A one-particle bond with moving nuclei: masses 500, 100 and 1 and charges 0.8, 0.8 and −1

In the 3D continuum (ħ = 1), three particles with masses 500, 100 and 1 and charges 0.8, 0.8 and −1 have
H = p₁²/1000 + p₂²/200 + p₃²/2 + 0.64/r₁₂ − 0.8/r₁₃ − 0.8/r₂₃.
E is the bottom of the spectrum at zero total momentum.

Final and intermediate bounds are rounded outwards (lower ones down, upper ones up) unless uncertified, with their coefficients and those of P rounded in the safe direction. Gaps come from the printed bounds.

1. Trial states. Any state's mean energy bounds E from above. With R = r₁₂, take ψ² = Rⁿ exp(−r₁₃ − r₂₃ − (b − 1)R). Integrating out particle 3 leaves R the weight (3 + 3R + R²)Rⁿ⁺²e^(−bR), and a factor 1/r₁₃ replaces the bracket by 3 + 3R. Below, the integrals are in units of n!/bⁿ⁺¹. By parts, ψ = e^(−F) has ⟨pᵢ²⟩ = ⟨∇ᵢ²F⟩/2. With ⟨1/r₂₃⟩ = ⟨1/r₁₃⟩, that gives ⟨p₃²⟩ = ⟨1/r₁₃⟩ and ⟨p₁²⟩ = ⟨p₂²⟩ = ⟨2/r₁₃ + 2(b − 1)/R − n/R²⟩/4. The kinetic energy is T = 0.503⟨1/r₁₃⟩ + (2(b − 1)⟨1/R⟩ − n⟨1/R²⟩)/(2000/3), and the net attraction is V = 1.6⟨1/r₁₃⟩ − 0.64⟨1/R⟩. The best dilation gives −V²/(4T). A scan up to n = 24 suggests the last of these:
n = 0, b = 1.3: the norm is 6/1.3² + 18/1.3³ + 24/1.3⁴ ≈ 20.1464, and ⟨1/r₁₃⟩ ≈ (6/1.3² + 18/1.3³)/20.1464 ≈ 0.58290 and ⟨1/R⟩ ≈ (3/1.3 + 6/1.3² + 6/1.3³)/20.1464 ≈ 0.42633.
So T ≤ 0.29359, V ≥ 0.65978 and E ≤ −0.65978²/(4·0.29359) ≤ −0.3706.
n = 6, b = 4: the norm is 168/4² + 1512/4³ + 5040/4⁴ = 53.8125, and ⟨1/r₁₃⟩ ≈ (168/4² + 1512/4³)/53.8125 ≈ 0.634146, ⟨1/R⟩ ≈ (21/4 + 168/4² + 504/4³)/53.8125 ≈ 0.439024 and ⟨1/R²⟩ ≈ (3 + 21/4 + 56/4²)/53.8125 ≈ 0.218351.
So T ≤ 0.32097, V ≥ 0.73365 and E ≤ −0.73365²/(4·0.32097) ≤ −0.4192.
n = 20, b = 10: the norm is 1386/10² + 31878/10³ + 255024/10⁴ = 71.2404, and ⟨1/r₁₃⟩ ≈ (1386/10² + 31878/10³)/71.2404 ≈ 0.64202, ⟨1/R⟩ ≈ (63/10 + 1386/10² + 10626/10³)/71.2404 ≈ 0.43214 and ⟨1/R²⟩ ≈ (3 + 63/10 + 462/10²)/71.2404 ≈ 0.19539.
So T ≤ 0.32875, V ≥ 0.75066 and E ≤ −0.75066²/(4·0.32875) ≤ −0.4285.

2. Fixed nuclei, from below. Dropping p₁² and p₂² can only lower E (Brattsev and Epstein). With r₁ and r₂ for r₁₃ and r₂₃, in units of length 5/4, E is at least 0.64 times the least value of ε + 0.8/R, where ε is the lowest level of h = −∇²/2 − 1/r₁ − 1/r₂ with centres R apart. Put ξ = (r₁ + r₂)/R, η = (r₂ − r₁)/R, x = η² and ψ = (ξ + c)^σ·e^(−pξ)P(x), with σ = 2R/(2p) − 1. Then hψ/ψ + 2p²/R² = (GP/P − f)/(2r₁r₂), where y = 1/(ξ + c),
f = σ[2pc + σ + 1 − 2(p(c² − 1) + cσ)y + (σ − 1)(c² − 1)y²] and GP = (1 − x)(p²P − 2P′ − 4xP″) + 4xP′.
By Barta's inequality, P > 0 and GP ≥ P·max f prove that h is at least −2p²/R². P comes from the power series, and a polynomial is nonnegative on [0, 1] if its coefficients' running sums are.
R = 1.1, p = 0.928: σ = 2.2/1.856 − 1 ≈ 0.18534, and c = 0.92 gives f ≤ 0.5362 − 0.0103y + 0.0232y² ≤ 0.5372 for 0 < y ≤ 1/1.92. P = 1 + 0.16x has GP − 0.5372P = 0.003984 + 0.15065344x − 0.13778944x² ≥ 0. So R²ε ≥ −1.722368.
R = 2.3, p = 1.66: σ = 4.6/3.32 − 1 ≈ 0.38554, and c = 0.9 gives f ≤ 1.687 − 0.024y + 0.046y² ≤ 1.688 for 0 < y ≤ 1/1.9. P = 1 + 0.53x + 0.08x² has GP − 1.688P = 0.0076 + 0.030228x + 0.22494x² − 0.220448x³ ≥ 0. So R²ε ≥ −5.5112.
R = 5.3, p = 3.18: σ = 10.6/6.36 − 1 ≈ 0.66667, and c = 0.9 gives f ≤ 4.928 + 0.006y + 0.043y² ≤ 4.944 for 0 < y ≤ 1/1.9. P = 1 + 2.58x + 1.55x² + 0.43x³ has GP − 4.944P = 0.0084 + 0.102072x + 0.021028x² + 4.608192x³ − 4.348332x⁴ ≥ 0. So R²ε ≥ −20.2248.

3. Between those distances. R²ε is concave, since in units of R the operator R²h is linear in R. So it lies above its chords, and for U = ε + 0.8/R:
R ≤ 0.64: the united atom gives R²ε ≥ −2R², and U ≥ −0.75.
0.64 to 1.1: R²ε ≥ 0.437 − 1.964R, so U ≥ 0.437/R² − 1.164/R ≥ −0.776, with the minimum at R ≈ 0.751.
1.1 to 2.3: R²ε ≥ 1.751 − 3.158R, so U ≥ 1.751/R² − 2.358/R ≥ −0.794, with the minimum at R ≈ 1.49.
2.3 to 5.3: R²ε ≥ 5.770 − 4.905R, so U ≥ 5.770/R² − 4.105/R ≥ −0.731, with the minimum at R ≈ 2.81.
R ≥ 5.3: ε rises with R (Lieb and Simon), so U ≥ −20.2248/5.3² = −0.72.
So E ≥ −0.64·0.794 ≥ −0.5082.

Result: −0.5082 ≤ E ≤ −0.4285. The gap is 18.6% of the trial state's total binding, 0.4285. The continuum starts with the atom of particles 1 and 3, at −(500/501)·0.8²/2 = −160/501. So the system is bound by at least 0.1091, against 0.0512 from n = 0. The exact fixed-nucleus curve, which guided each R and p, would give −0.458 as the lower bound (uncertified).

Second case. Three particles with masses 500, 100 and 1 and charges 0.9, 0.9 and −1 have
H = p₁²/1000 + p₂²/200 + p₃²/2 + 0.81/r₁₂ − 0.9/r₁₃ − 0.9/r₂₃.

1. Trial states. The kinetic energy is T = 0.503⟨1/r₁₃⟩ + (2(b − 1)⟨1/R⟩ − n⟨1/R²⟩)/(2000/3), and the net attraction is V = 1.8⟨1/r₁₃⟩ − 0.81⟨1/R⟩. The best dilation gives −V²/(4T). A scan up to n = 24 suggests the last of these:
n = 0, b = 1.2: the norm is 6/1.2² + 18/1.2³ + 24/1.2⁴ ≈ 26.1574, and ⟨1/r₁₃⟩ ≈ (6/1.2² + 18/1.2³)/26.1574 ≈ 0.55752 and ⟨1/R⟩ ≈ (3/1.2 + 6/1.2² + 6/1.2³)/26.1574 ≈ 0.38761.
So T ≤ 0.28067, V ≥ 0.68957 and E ≤ −0.68957²/(4·0.28067) ≤ −0.4235.
n = 7, b = 4.2: the norm is 216/4.2² + 2160/4.2³ + 7920/4.2⁴ ≈ 66.85177, and ⟨1/r₁₃⟩ ≈ (216/4.2² + 2160/4.2³)/66.85177 ≈ 0.619272, ⟨1/R⟩ ≈ (24/4.2 + 216/4.2² + 720/4.2³)/66.85177 ≈ 0.414011 and ⟨1/R²⟩ ≈ (3 + 24/4.2 + 72/4.2²)/66.85177 ≈ 0.191407.
So T ≤ 0.31346, V ≥ 0.77934 and E ≤ −0.77934²/(4·0.31346) ≤ −0.4844.
n = 22, b = 10.3: the norm is 1656/10.3² + 41400/10.3³ + 358800/10.3⁴ ≈ 85.3752, and ⟨1/r₁₃⟩ ≈ (1656/10.3² + 41400/10.3³)/85.3752 ≈ 0.62660, ⟨1/R⟩ ≈ (69/10.3 + 1656/10.3² + 13800/10.3³)/85.3752 ≈ 0.40922 and ⟨1/R²⟩ ≈ (3 + 69/10.3 + 552/10.3²)/85.3752 ≈ 0.17455.
So T ≤ 0.32084, V ≥ 0.79641 and E ≤ −0.79641²/(4·0.32084) ≤ −0.4942.

2. Fixed nuclei, from below. With r₁ and r₂ for r₁₃ and r₂₃, in units of length 10/9, E is at least 0.81 times the least value of ε + 0.9/R, where ε is the lowest level of h = −∇²/2 − 1/r₁ − 1/r₂ with centres R apart.
R = 1.4, p = 1.14: σ = 2.8/2.28 − 1 ≈ 0.22807, and c = 0.9 gives f ≤ 0.749 + 0.006y + 0.034y² ≤ 0.762 for 0 < y ≤ 1/1.9. P = 1 + 0.26x has GP − 0.762P = 0.0176 + 0.400176x − 0.337896x² ≥ 0. So R²ε ≥ −2.5992.
R = 3, p = 2.04: σ = 6/4.08 − 1 ≈ 0.47059, and c = 0.9 gives f ≤ 2.421 − 0.033y + 0.048y² ≤ 2.421 for 0 < y ≤ 1/1.9. P = 1 + 0.87x + 0.21x² has GP − 2.421P = 0.0006 + 0.052722x + 0.944934x² − 0.873936x³ ≥ 0. So R²ε ≥ −8.3232.
R = 7, p = 4: σ = 14/8 − 1 = 0.75, and c = 0.9 gives f ≤ 6.713 + 0.128y + 0.036y² ≤ 6.791 for 0 < y ≤ 1/1.9. P = 1 + 4.6x + 4.49x² + 1.92x³ + 0.47x⁴ has GP − 6.791P = 0.009 + 0.0814x − 0.05159x² + 0.16128x³ + 7.44823x⁴ − 7.52x⁵ ≥ 0. So R²ε ≥ −32.

3. Between those distances. R²ε is concave, since in units of R the operator R²h is linear in R. So it lies above its chords, and for U = ε + 0.9/R:
R ≤ 0.68: the united atom gives R²ε ≥ −2R², and U ≥ −0.677.
0.68 to 1.4: R²ε ≥ 0.656 − 2.326R, so U ≥ 0.656/R² − 1.426/R ≥ −0.775, with the minimum at R ≈ 0.920.
1.4 to 3: R²ε ≥ 2.41 − 3.578R, so U ≥ 2.41/R² − 2.678/R ≥ −0.744, with the minimum at R ≈ 1.80.
3 to 7: R²ε ≥ 9.436 − 5.920R, so U ≥ 9.436/R² − 5.02/R ≥ −0.668, with the minimum at R ≈ 3.76.
R ≥ 7: ε rises with R (Lieb and Simon), so U ≥ −32/7² ≥ −0.654.
So E ≥ −0.81·0.775 ≥ −0.6278.

Result: −0.6278 ≤ E ≤ −0.4942. The gap is 27.0% of the trial state's total binding, 0.4942. The continuum starts with the atom of particles 1 and 3, at −(500/501)·0.9²/2 = −135/334. So the system is bound by at least 0.0900, against 0.0193 from n = 0. The exact fixed-nucleus curve would give −0.531 as the lower bound (uncertified).